Ground state of a quantum tree with eight Dirichlet ends

The wires are AB, AC, AD, DE, EF, EG, FH, FI, IJ, IK, IL, JM, BO, BO, DO, GO, GO, JO, KO, KO of length 1. On each, the Hamiltonian is −d²/dx². At an end marked O, ψ = 0. At the vertices A to M, ψ is continuous and its outgoing slopes add up to zero. Bound the lowest level λ₁.

Bounds are rounded outwards (lower ones down, upper ones up), and the tabulated energies are rounded up. Gaps come from the printed bounds.

The total length is 20, and cutting AC, FH, IL or JM would isolate a part from O, so rearrangement onto an interval with one free end gives λ₁ ≥ π²/1600 ≥ 0.00616.

The torsion function w solves −w″ = 1. Its vertex values, named after the vertices, obey Σ(own − neighbour's)/ℓ = Σℓ/2, summed over a vertex's wires, of lengths ℓ:

6A − 2B − 2C − 2D = 3
−2A + 6B = 3
−2A + 2C = 1
−2A + 6D − 2E = 3
−2D + 6E − 2F − 2G = 3
−2E + 6F − 2H − 2I = 3
−2E + 6G = 3
−2F + 2H = 1
−F + 4I − J − K − L = 2
−2I + 6J − 2M = 3
−2I + 6K = 3
−2I + 2L = 1
−2J + 2M = 1

So (A, B, C, D, E, F, G, H, I, J, K, L, M) = (1209, 595, 1401, 1055, 1380, 1857, 652, 2049, 1566, 1167, 714, 1758, 1359)/384.

wire | ℓ | w, with x from the first end | maximum | ∫w | ∫w²
AB | 1 | 403/128 − 211x/192 − x²/2 | 3.148 at A | 2.432 | 6.13
AC | 1 | 403/128 + x − x²/2 | 3.648 at C | 3.482 | 12.14
AD | 1 | 403/128 + 19x/192 − x²/2 | 3.153 at x = 19/192 | 97/32 | 9.20
DE | 1 | 1055/384 + 517x/384 − x²/2 | 115/32 at E | 3.254 | 10.65
EF | 1 | 115/32 + 223x/128 − x²/2 | 4.836 at F | 4.298 | 18.60
EG | 1 | 115/32 − 67x/48 − x²/2 | 115/32 at E | 131/48 | 7.75
FH | 1 | 619/128 + x − x²/2 | 5.336 at H | 5.169 | 26.74
FI | 1 | 619/128 − 33x/128 − x²/2 | 4.836 at F | 4.540 | 20.66
IJ | 1 | 261/64 − 69x/128 − x²/2 | 4.078 at I | 3.642 | 13.35
IK | 1 | 261/64 − 55x/32 − x²/2 | 4.078 at I | 3.052 | 9.73
IL | 1 | 261/64 + x − x²/2 | 4.578 at L | 4.411 | 19.48
JM | 1 | 389/128 + x − x²/2 | 3.539 at M | 3.372 | 11.40
BO | 1 | 595/384 − 403x/384 − x²/2 | 1.549 at B | 0.858 | 0.94
BO | 1 | 595/384 − 403x/384 − x²/2 | 1.549 at B | 0.858 | 0.94
DO | 1 | 1055/384 − 863x/384 − x²/2 | 2.747 at D | 1.457 | 2.75
GO | 1 | 163/96 − 115x/96 − x²/2 | 1.698 at G | 0.932 | 1.11
GO | 1 | 163/96 − 115x/96 − x²/2 | 1.698 at G | 0.932 | 1.11
JO | 1 | 389/128 − 325x/128 − x²/2 | 3.039 at J | 1.603 | 3.34
KO | 1 | 119/64 − 87x/64 − x²/2 | 1.859 at K | 1.013 | 1.32
KO | 1 | 119/64 − 87x/64 − x²/2 | 1.859 at K | 1.013 | 1.32

For a positive function, the least value of −w″/w is a lower bound (Barta), so λ₁ ≥ 1/max w ≥ 0.1874. As a trial state, w gives λ₁ ≤ ∫w/∫w² ≈ 52.08/178.7, at most 0.2915.

Grounding one more vertex (ψ = 0 there) gives a lowest level of at most λ₂. The new torsion function peaks at 4.931 for A, 5.211 for B, 5.129 for C, 4.450 for D, 7/2 for E, 28/9 for F, 4.765 for G, 3.402 for H, 47/14 for I, 4.371 for J, 61/13 for K, 4.170 for L and 4.887 for M. With F grounded it has A = 47/18, B = 37/27, C = 28/9, D = 50/27, E = 13/9, G = 53/54, H = 1/2, I = 24/13, J = 25/13, K = 29/26, L = 61/26, M = 63/26 and peaks at C, so Barta gives λ₂ ≥ 0.321.

With more digits, the energy of w is 52.081/178.67 ≈ 0.2915, and its variance is 20/178.67 − 0.2915² ≈ 0.02697. Temple's bound is 0.2915 − 0.02697/(0.321 − 0.2915), which leaves nothing. Each further step solves −v″ = w and replaces w by v. The table gives its energy and variance, and Temple's bound both with λ₂ ≥ 0.321 and with λ₂ ≥ 0.493, which an exact count of levels proves.

step | upper | variance | lower, with 0.321 | with 0.493 | smaller gap/upper | time so far
1 | 0.2915 | 0.02697 | no bound | 0.1576 | 46% | <1 ms
2 | 0.2783 | 0.000784 | 0.2599 | 0.2746 | 1.3% | 3 ms
3 | 0.27653 | 0.00015833 | 0.27296 | 0.27579 | 0.27% | 6 ms
4 | 0.276065 | 4.5×10⁻⁵ | 0.27506 | 0.27585 | 0.078% | 9 ms